Density-matrix bounds for aluminium trichloride (AlCl₃) as the Al–Cl1 bond stretches, (8e, 8o)

The model geometry is planar D3h, with these bond lengths in Å: each Al–Cl 2.08. From there Al–Cl1 is set to r = 1.8, 2.08, 2.5, 3, 3.5, 4.2 and 5.2 Å, the pieces moving rigidly. At each point H is the Coulomb Hamiltonian of 8 electrons in the 8 natural orbitals of a ¹A₁ CASSCF/def2-SVP solution, with 28 inner orbitals (13 a₁, 2 a₂, 4 b₁, 9 b₂) kept full. This finite model is defined by its integrals in double precision, and its lower bounds say nothing about the continuum.

Orbitals at 2.08 Å (C2v labels; main atomic weights; outer means beyond the valence shells):
1 (b₁): π(Al–Cl2, Al–Cl3); Cl2/Cl3 3p 90%, Al 3p 9%
2 (a₁): σ(Al–Cl1); Cl1 3p 75%, Al 3s 9%
3 (b₂): σ(Al–Cl2, Al–Cl3); Cl2/Cl3 3p 86%
4 (a₁): σ(Al–Cl2, Al–Cl3); Cl2/Cl3 3p 73%, Cl2/Cl3 3s 8%
5 (a₁): partly outer
6 (b₂), 7 (a₁): outer
8 (b₁): partly outer

E(r) is H's lowest singlet eigenvalue, in millihartree (mEh) from −1620.134 hartree. The correlation energy will mean its depth below the restricted Hartree–Fock solution of H that is reached from Φ, the closed-shell determinant of these orbitals with most weight in that state. How do the lower bounds hold up along this path, and do MP2 or coupled cluster fall below them?

Energy bounds are rounded outwards (lower ones down, upper ones up), and MP2, CCSD and CCSD(T) energies towards E. The bounds' gaps, and the percentages that follow, come from the printed numbers.

⟨H⟩ is linear in the one- and two-electron density matrices (the moments), so its minimum under conditions that every state obeys is a lower bound, here certified in interval arithmetic. The minimizing moments are called the optimum. With annihilators a, occupations n = a†a and their total N, ⟨B†B⟩ ≥ 0 for any linear combination B of monomials aa (D), a†a† (Q) or a†a (G). For aaa (T1) or a†aa (T2), the three-electron terms cancel in ⟨B†B + BB†⟩ ≥ 0. The moments are spin-invariant, and obey the sum rules ⟨X(N − 8)⟩ = ⟨XS_z⟩ = 0 for X = 1 or a†a.

Full CI gives the trial state Ψ (¹A₁), which is numerically exact, so the gaps below are the lower bounds' own slack.
r | natural occupations | weight of Φ | correlation energy | E ≤
1.8 Å | 1.99 1.99 1.99 1.99 0.01 0.01 0.01 0.01 | 0.98 | 34.3 | 7.246
2.08 Å | 1.99 1.99 1.99 1.99 0.02 0.01 0.01 0.01 | 0.98 | 36.2 | −36.562
2.5 Å | 1.99 1.99 1.99 1.97 0.03 0.01 0.01 0.01 | 0.97 | 41.5 | −4.763
3 Å | 1.99 1.99 1.98 1.91 0.09 0.01 0.01 0.01 | 0.94 | 51.5 | 54.333
3.5 Å | 1.99 1.99 1.99 1.74 0.26 0.01 0.01 0.01 | 0.86 | 70.6 | 96.227
4.2 Å | 1.99 1.99 1.99 1.36 0.64 0.01 0.01 0.01 | 0.67 | 112 | 119.142
5.2 Å | 1.99 1.99 1.99 1.09 0.91 0.01 0.01 0.01 | 0.54 | 156 | 123.821

Lower bounds, with each gap as a share of the correlation energy:
r | DQ | DQG | DQG+T1 | DQG+T1+T2
1.8 Å | −73.4 (235%) | 4.93 (6.8%) | 6.973 (0.80%) | 7.228 (0.052%)
2.08 Å | −128.4 (254%) | −39.03 (6.8%) | −36.916 (0.98%) | −36.586 (0.066%)
2.5 Å | −110.4 (255%) | −7.65 (7.0%) | −5.310 (1.3%) | −4.798 (0.084%)
3 Å | −53.9 (210%) | 51.00 (6.5%) | 53.581 (1.5%) | 54.287 (0.089%)
3.5 Å | −21.1 (166%) | 92.50 (5.3%) | 95.265 (1.4%) | 96.172 (0.078%)
4.2 Å | −5.0 (111%) | 115.33 (3.4%) | 118.118 (0.91%) | 119.092 (0.045%)
5.2 Å | −0.1 (79%) | 120.05 (2.4%) | 122.837 (0.63%) | 123.775 (0.029%)
mean seconds | 0.09 | 0.2 | 0.4 | 2.6

Next is the DQG optimum, uncertified. An eigenvalue is the least value of a condition's mean square over B with coefficients of norm 1 (– if above −10⁻⁵).
r | DQG gap | largest difference from Ψ's occupations | T1 eigenvalue | T2 eigenvalue | gap closed by T1
1.8 Å | 2.316 | 0.0020 | −0.0024 | −0.0032 | 88%
2.08 Å | 2.468 | 0.0021 | −0.0026 | −0.0035 | 86%
2.5 Å | 2.887 | 0.0024 | −0.0028 | −0.0038 | 81%
3 Å | 3.333 | 0.0030 | −0.0032 | −0.0044 | 77%
3.5 Å | 3.727 | 0.0032 | −0.0033 | −0.0048 | 74%
4.2 Å | 3.812 | 0.0031 | −0.0031 | −0.0050 | 73%
5.2 Å | 3.771 | 0.0032 | −0.0032 | −0.0052 | 74%

At 2.08 Å, Ψ has the leading weights |22220000⟩ 0.977, |22111100⟩ 0.0041, |20220020⟩ 0.0024 (digits are occupations of that point's natural orbitals, in order). The DQG optimum violates T1, for example on orbitals 1 [π(Al–Cl2, Al–Cl3)], 4 [σ(Al–Cl2, Al–Cl3)] and 8 [partly outer]. Take B₁ = a₈↑a₄↓a₄↑ and B₂ = a₈↑a₁↓a₁↑ (braces are anticommutators).
rounded mean of | Ψ | DQG
{B₁†, B₁} = n₄↑n₄↓n₈↑ + (1−n₄↑)(1−n₄↓)(1−n₈↑) = 1 − n₄↑ − n₄↓ − n₈↑ + n₄↑n₄↓ + n₄↑n₈↑ + n₄↓n₈↑ | 0.0044 | 0.0034
{B₂†, B₂} = n₁↑n₁↓n₈↑ + (1−n₁↑)(1−n₁↓)(1−n₈↑) | 0.0010 | −0.0003
{B₁†, B₂} = [n₈↑ + (1−n₈↑)]a†₄↑a†₄↓a₁↓a₁↑ = a†₄↑a†₄↓a₁↓a₁↑ | 0.0011 | 0.0020
The last column's −0.0003 for B₂ is already impossible, and the cross term makes it worse. For B = B₁ − 2B₂, ⟨B†B + BB†⟩ = 0.0034 − 4×0.0003 − 4×0.0020 = −0.0058, against 0.0040 in Ψ. Alone, this 2×2 block gives E ≥ −38.86, closing 6.9% of the gap.

That optimum also violates T2, for example on orbitals 1 [π(Al–Cl2, Al–Cl3)], 6 [outer] and 8 [partly outer]. Take B₁ = a†₈↓a₆↑a₁↑ and B₂ = a†₆↓a₈↑a₁↑.
rounded mean of | Ψ | DQG
{B₁†, B₁} = n₁↑n₆↑(1−n₈↓) + (1−n₁↑)(1−n₆↑)n₈↓ = n₈↓ + n₁↑n₆↑ − n₁↑n₈↓ − n₆↑n₈↓ | 0.0053 | 0.0047
{B₂†, B₂} = n₁↑(1−n₆↓)n₈↑ + (1−n₁↑)n₆↓(1−n₈↑) | 0.0009 | −0.0001
{B₁†, B₂} = −[n₁↑ + (1−n₁↑)]a†₆↑a†₆↓a₈↓a₈↑ = −a†₆↑a†₆↓a₈↓a₈↑ | −0.0015 | −0.0024
The last column's −0.0001 for B₂ is already impossible, and the cross term makes it worse. For B = B₁ + 2B₂, ⟨B†B + BB†⟩ = 0.0047 − 4×0.0001 − 4×0.0024 = −0.0053, against 0.0029 in Ψ. Alone, this 2×2 block gives E ≥ −38.91, closing 4.9% of the gap.

At 4.2 Å, where the DQG gap is largest in mEh, Ψ has the leading weights |22220000⟩ 0.668, |22202000⟩ 0.316, |21120110⟩ 0.0031. The DQG optimum violates T1, for example on orbitals 1 [π(Al–Cl2, Al–Cl3)], 4 [σ(Al–Cl1)] and 8 [partly outer]. For B = a₈↑a₄↑a₁↑, {B†, B} = n₁↑n₄↑n₈↑ + (1−n₁↑)(1−n₄↑)(1−n₈↑) = 1 − n₁↑ − n₄↑ − n₈↑ + n₁↑n₄↑ + n₁↑n₈↑ + n₄↑n₈↑ has the mean 0.0006 in Ψ, but −0.0007 in that optimum. Alone, this inequality gains next to nothing.

That optimum also violates T2, for example on orbitals 1 [π(Al–Cl2, Al–Cl3)], 5 [σ*(Al–Cl1)] and 8 [partly outer]. For B = a†₅↓a₈↑a₁↑, {B†, B} = n₁↑(1−n₅↓)n₈↑ + (1−n₁↑)n₅↓(1−n₈↑) = n₅↓ − n₁↑n₅↓ + n₁↑n₈↑ − n₅↓n₈↑ has the mean 0.0006 in Ψ, but −0.0008 in that optimum. Alone, this inequality gains next to nothing.

At 5.2 Å, Ψ has the leading weights |22220000⟩ 0.535, |22202000⟩ 0.449, |21120110⟩ 0.0025. The DQG optimum violates T2, for example on orbitals 1 [π(Al–Cl2, Al–Cl3)], 7 [outer] and 8 [partly outer]. Take B₁ = a†₈↓a₇↑a₁↑ and B₂ = a†₇↓a₈↑a₁↑.
rounded mean of | Ψ | DQG
{B₁†, B₁} = n₁↑n₇↑(1−n₈↓) + (1−n₁↑)(1−n₇↑)n₈↓ = n₈↓ + n₁↑n₇↑ − n₁↑n₈↓ − n₇↑n₈↓ | 0.0052 | 0.0050
{B₂†, B₂} = n₁↑(1−n₇↓)n₈↑ + (1−n₁↑)n₇↓(1−n₈↑) | 0.0009 | 0.0001
{B₁†, B₂} = −[n₁↑ + (1−n₁↑)]a†₇↑a†₇↓a₈↓a₈↑ = −a†₇↑a†₇↓a₈↓a₈↑ | −0.0014 | −0.0026
In the last column the cross term's size exceeds the Cauchy–Schwarz limit √(0.0050×0.0001) = 0.0007. For B = B₁ + 2B₂, ⟨B†B + BB†⟩ = 0.0050 + 4×0.0001 − 4×0.0026 = −0.0050, against 0.0032 in Ψ. Alone, this 2×2 block, the better of two tried, gives E ≥ 120.19, closing 3.7% of the gap.

MP2, CCSD (iterated from the CISD amplitudes) and CCSD(T) are floating-point values for the same H, on the restricted Hartree–Fock solution that Φ relaxes to. A value below a lower bound is marked with the first rung that shows it. A ? means that the printed bounds do not decide. Unmarked values lie above E.
r | HOMO–LUMO gap (hartree) | MP2 | CCSD | CCSD(T)
1.8 Å | 0.94 | 15.5 | 7.271 | 7.257
2.08 Å | 0.87 | −27.6 | −36.528 | −36.549
2.5 Å | 0.67 | 6.5 | −4.691 | −4.746
3 Å | 0.45 | 71.0 | 54.488 | 54.353
3.5 Å | 0.31 | 124.2 | 96.57 | 96.182 ?
4.2 Å | 0.20 | 170.3 | 119.82 | 118.37 < DQG+T1+T2
5.2 Å | 0.13 | 182.5 | 124.66 | 121.6 < DQG+T1
CCSD(T) is below this H's exact energy at 4.2 Å and 5.2 Å, at 5.2 Å by at least 123.775 − 121.6 = 2.175 mEh (1.4% of the correlation energy).

One point's lower bound and another's upper bound enclose E(5.2 Å) − E(2.08 Å), which the trial energies put at 160.383.
conditions | at least | at most | width over that
DQG | 120.05 − (−36.562) = 156.612 | 123.821 − (−39.03) = 162.851 | 3.9%
DQG+T1 | 122.837 − (−36.562) = 159.399 | 123.821 − (−36.916) = 160.737 | 0.83%
DQG+T1+T2 | 123.775 − (−36.562) = 160.337 | 123.821 − (−36.586) = 160.407 | 0.044%
DQG proves that 2.08 Å is the lowest of these points in this orbital space, whereas DQ cannot rule out 1.8 Å, 2.5 Å or 3 Å.